Free energy of the Ising antiferromagnet in a field on the bilayer triangular lattice

The infinite bilayer triangular lattice has sites A and B in each cell (x,y). The bonds are A–A(1,0), A–A(0,1), A–A(1,−1), A–B, B–B(1,0), B–B(0,1), B–B(1,−1) and their translates, where a bare letter means cell 0. Each site has a spin + or −, and δᵢⱼ is 1 for equal spins and 0 otherwise, while uᵢ is 1 for + and 0 for −. The Boltzmann weight has a factor (3/5)^δᵢⱼ for each bond and (5/3)^uᵢ for each site. Up to a shift of the energy's zero, that is H = −ΣJσᵢσⱼ − hΣσᵢ with βJ = −0.255 and βh = 0.255. Z sums these weights on a box of N sites with free boundaries. Bound p = lim (ln Z)/N, which is −βf per site.

Bounds are rounded outwards (lower ones down, upper ones up). Gaps and percentages come from the printed numbers.

Give the states +, − independent probabilities (6/11, 5/11) on every site. By Gibbs–Bogoliubov, p is at least any state's entropy plus its mean log weight, here 0.68901 + 1.76446 ln(3/5) + (6/11) ln(5/3), so p ≥ 0.0663.

Order the sites by y, then x, then letter, and write the weight as a product of one factor W per site, which depends on that site and on a few earlier ones, its shield. Summing over the last site turns its W into a number R(shield), and so on backwards, so each site multiplies Z by between min R and max R. Moving a positive factor from some sites in one W to their translates in another leaves p unchanged, and can make R more even. Each site is numbered 0, and its shield 1, 2, … is the first k of its list, but always includes those before the semicolon, with which it interacts.
A: A(−1,0), A(1,−1), A(0,−1); B(−1,0), A(2,−1), B(1,−1), B(0,−1), B(2,−1), A(3,−1), A(−2,0), B(3,−1)
B: A, B(−1,0), B(1,−1), B(0,−1); B(2,−1), A(−1,0), A(2,−1), B(3,−1), B(−2,0), A(1,−1), A(3,−1)

With nothing moved, only the sites that interact with site 0 matter.
A: W = (3/5)^(−u₀ + δ₀₁ + δ₀₂ + δ₀₃), so R(++−) = R(+−+) = R(−++) = 2×3/5 = 6/5, R(−−−) = 5/3 + 27/125 = 706/375, and otherwise R = 34/25.
B: W = (3/5)^(−u₀ + δ₀₁ + δ₀₂ + δ₀₃ + δ₀₄), so R(++++) = R(+−−−) = R(−+−−) = R(−−+−) = R(−−−+) = 0.216 + 1 = 1.216, R(−−−−) = 1.6667 + 0.1296 ≈ 1.796, and otherwise R = 0.9600.
Hence, rounding outwards, 6/5 × 0.9600 ≤ e^(2p) ≤ 706/375 × 1.797, and 0.070 ≤ p ≤ 0.610.

At k = 3, move factors from 1,3 of A to 0,2 of A; 2,3 of A to 0,1 of A; 2,4 of B to 0,3 of B; 3 of A to 0 of A; 1 of B to 0 of A and 4 of B to 0 of B.
A: W = (3/5)^(−u₀ + δ₀₁ + δ₀₂ + δ₀₃) · (10/9)^(δ₀₁ + δ₀₂ − δ₁₃ − δ₂₃) · (11/12)^(u₀ − u₃) · (8/9)^u₀, so R(+++) = 0.320 + 0.884 = 1.204, R(++−) = 0.604 + 0.600 = 1.204, R(+−+) = R(−++) = 0.533 + 0.655 = 1.188, R(+−−) = R(−+−) = 0.815 + 0.360 = 1.175, R(−−+) = 0.889 + 0.485 = 1.374, R(−−−) = 1.100 + 0.216 = 1.316.
B: W = (3/5)^(−u₀ + δ₀₁ + δ₀₂ + δ₀₃ + δ₀₄) · (6/5)^(δ₀₃ − δ₂₄) · (9/8)^u₁ · (6/7)^(u₀ − u₄), so R(++++) = 0.243 + 1.094 = 1.337, R(+++−) = 1.092, R(++−+) = 1.125, R(++−−) = 1.065, R(+−++) = 1.274, R(+−+−) = 0.5786 + 0.3375 = 0.9161, R(+−−+) = 1.242, R(+−−−) = 1.047, R(−+++) = 0.9433, R(−++−) = 0.9771, R(−+−+) = 0.9200, R(−+−−) = 1.116, R(−−++) = 1.140, R(−−+−) = 1.037, R(−−−+) = 1.302, R(−−−−) = 1.320.
Hence, rounding outwards, 1.174 × 0.9160 ≤ e^(2p) ≤ 1.374 × 1.337, and 0.036 ≤ p ≤ 0.305.

Next, arbitrary moved factors are optimized for each side separately, the lower one by a local search. The upper bound is then the Markov entropy decomposition, which replaces the entropy per site by that of a site given its shield. Gaps are relative to Δ = p − 0.0546, the gain over uniformly random states, which is 0.103 at the midpoint of the best bounds.
k | shield states | p ≥ | p ≤ | gap/Δ | time
3 | 24 | 0.096 | 0.224 | 124% | 0.1 s
4 | 32 | 0.096 | 0.213 | 114% | 0.1 s
5 | 64 | 0.115 | 0.191 | 74% | 0.2 s
6 | 128 | 0.120 | 0.190 | 68% | 0.2 s
7 | 256 | 0.141 | 0.173 | 31% | 0.2 s
8 | 512 | 0.145 | 0.169 | 23% | 0.4 s
9 | 1,024 | 0.148 | 0.167 | 18% | 1 s
10 | 2,048 | 0.1528 | 0.1617 | 8.6% | 4 s
11 | 4,096 | 0.1535 | 0.1610 | 7.3% | 16 s

Adding B(0,−1) for A and A(2,−1) for B at k = 7 divides the gap by 2.2, while adding B(1,−1) for A and A(−1,0) for B at k = 6 removes 7.9% of it. The Bethe approximation, 0.1773, lies 16% of Δ above the best upper bound. At k = 8, the upper bound is 0.610 with nothing moved, 0.420 with one-site factors, 0.173 with pairs, 0.171 with triples and 0.169 with four-site factors, as with all factors.

The local distribution that attains the k = 11 upper bound has, uncertified, ⟨δᵢⱼ⟩ = 0.403 and ⟨uᵢ⟩ = 0.540, against 0.504 and 0.545 in the product state. With the weight (5/3)^(uᵢ) changed to w^(uᵢ), the bounds on p are these.
w | product state ≥ | k = 8 ≥ | k = 8 ≤
6/5 | −0.109 | −0.029 | −0.004
4/3 | −0.054 | 0.026 | 0.050
3/2 | 0.009 | 0.088 | 0.112
5/3 | 0.066 | 0.145 | 0.169
2 | 0.167 | 0.245 | 0.269
5/2 | 0.294 | 0.371 | 0.394
4 | 0.578 | 0.650 | 0.672